Energy bounds for the spin-½ XX–Heisenberg chain with silver-mean bonds

An infinite chain has spins Sₙ of length ½ (ħ = 1). A bond of type A adds 0.25 (SˣₙSˣₙ₊₁ + SʸₙSʸₙ₊₁) to H, and one of type B adds Sₙ·Sₙ₊₁. The letters are those of the infinite word that A → AAB, B → A generates. Bound the ground-state energy per site, e.

Bounds are rounded outwards (lower ones down, upper ones up). Gaps come from the printed bounds.

The word begins AABAABAAABAABAAABAABAABA. The letter counts transform by [[2, 1], [1, 0]], with leading eigenvalue 1 + √2, so A and B have frequencies √2/2 and (2 − √2)/2. Counting longer words in the substituted ones gives theirs likewise. Share each term equally among the windows of three spins that hold it. H is the sum of the windows' operators, so e is at least the mean of their lowest levels.

bonds | frequency | operator | lowest level
AA | −1 + √2 | 0.125 (Sˣ₁Sˣ₂ + Sʸ₁Sʸ₂) + 0.125 (Sˣ₂Sˣ₃ + Sʸ₂Sʸ₃) | −√2/16 ≈ −0.0884
AB | (2 − √2)/2 | 0.125 (Sˣ₁Sˣ₂ + Sʸ₁Sʸ₂) + 0.5 S₂·S₃ | −0.3789
BA | (2 − √2)/2 | 0.5 S₁·S₂ + 0.125 (Sˣ₂Sˣ₃ + Sʸ₂Sʸ₃) | −0.3789

So e ≥ −0.2586.

On four spins equal shares give −0.2598. Shares may depend on the word, if they still add up along the chain. These optimized and rounded ones do better:

bonds | frequency | operator | lowest level
AAA | (−4 + 3√2)/2 | 0.25 (Sˣ₂Sˣ₃ + Sʸ₂Sʸ₃) | −0.125
AAB | (2 − √2)/2 | 0.15 (Sˣ₂Sˣ₃ + Sʸ₂Sʸ₃) + 0.3 S₃·S₄ | −0.23437
ABA | (2 − √2)/2 | 0.1 (Sˣ₁Sˣ₂ + Sʸ₁Sʸ₂) + 0.4 S₂·S₃ + 0.1 (Sˣ₃Sˣ₄ + Sʸ₃Sʸ₄) | −0.31249
BAA | (2 − √2)/2 | 0.3 S₁·S₂ + 0.15 (Sˣ₂Sˣ₃ + Sʸ₂Sʸ₃) | −0.23437

So e ≥ −0.2440.

On five spins equal shares give −0.2521. These optimized and rounded ones do better:

bonds | frequency | operator | lowest level
AAAB | (−4 + 3√2)/2 | 0.15 (Sˣ₂Sˣ₃ + Sʸ₂Sʸ₃) + 0.05 (Sˣ₃Sˣ₄ + Sʸ₃Sʸ₄) + 0.1 S₄·S₅ | −0.1518
AABA | (2 − √2)/2 | 0.1 (Sˣ₂Sˣ₃ + Sʸ₂Sʸ₃) + 0.4 S₃·S₄ + 0.1 (Sˣ₄Sˣ₅ + Sʸ₄Sʸ₅) | −0.3125
ABAA | (2 − √2)/2 | 0.1 (Sˣ₁Sˣ₂ + Sʸ₁Sʸ₂) + 0.4 S₂·S₃ + 0.1 (Sˣ₃Sˣ₄ + Sʸ₃Sʸ₄) | −0.3125
BAAA | (−4 + 3√2)/2 | 0.1 S₁·S₂ + 0.05 (Sˣ₂Sˣ₃ + Sʸ₂Sʸ₃) + 0.1 (Sˣ₃Sˣ₄ + Sʸ₃Sʸ₄) | −0.1271
BAAB | 3 − 2√2 | 0.1 S₁·S₂ + 0.05 (Sˣ₂Sˣ₃ + Sʸ₂Sʸ₃) + 0.05 (Sˣ₃Sˣ₄ + Sʸ₃Sʸ₄) + 0.1 S₄·S₅ | −0.1561

So e ≥ −0.2437.

From above, cut the chain into blocks in symmetrized ground states, so that cut bonds average to zero. For example, open blocks have ground energies −0.125 for A, −0.750 for B, −0.280 for AAA, −0.882 for AAB and −0.781 for ABA. Optimized cuts give e ≤ −0.2348 for blocks of up to 2 spins, −0.2377 for 4, −0.2386 for 6, −0.2390 for 8, −0.2393 for 10, −0.2394 for 12 and −0.2395 for 14. With up to six, the main blocks are BAAAB (30% of the spins), ABAA (18%) and BAABA (15%). After 8 substitutions A and B become blocks of 1393 and 577 spins that tile the chain with the frequencies of A and B. On them, matrix-product states of bond dimension 16 have energies of at most −334.59 and −138.00, so the mean energy over the mean length gives e ≤ −0.2400.

In the optimized lower bounds below, each window may pass to the next any operator on their common spins, which can beat the shares printed above. A gap is the distance to −0.2400, as a fraction of |e| ≈ 0.2400.

spins | words | equal shares | gap | optimized | gap | time
3 | 3 | −0.2586 | 7.8% | −0.2586 | 7.8% | 0.1 s
4 | 4 | −0.2598 | 8.3% | −0.2440 | 1.7% | 0.2 s
5 | 5 | −0.2521 | 5.0% | −0.2426 | 1.1% | 0.4 s
6 | 6 | −0.252 | 5.0% | −0.2420 | 0.83% | 0.8 s
7 | 7 | −0.2485 | 3.5% | −0.2412 | 0.50% | 7 s

Hence −0.2412 ≤ e ≤ −0.2400. The lower bound comes from the optimized windows of seven spins in this table, by a separate certificate that is not printed.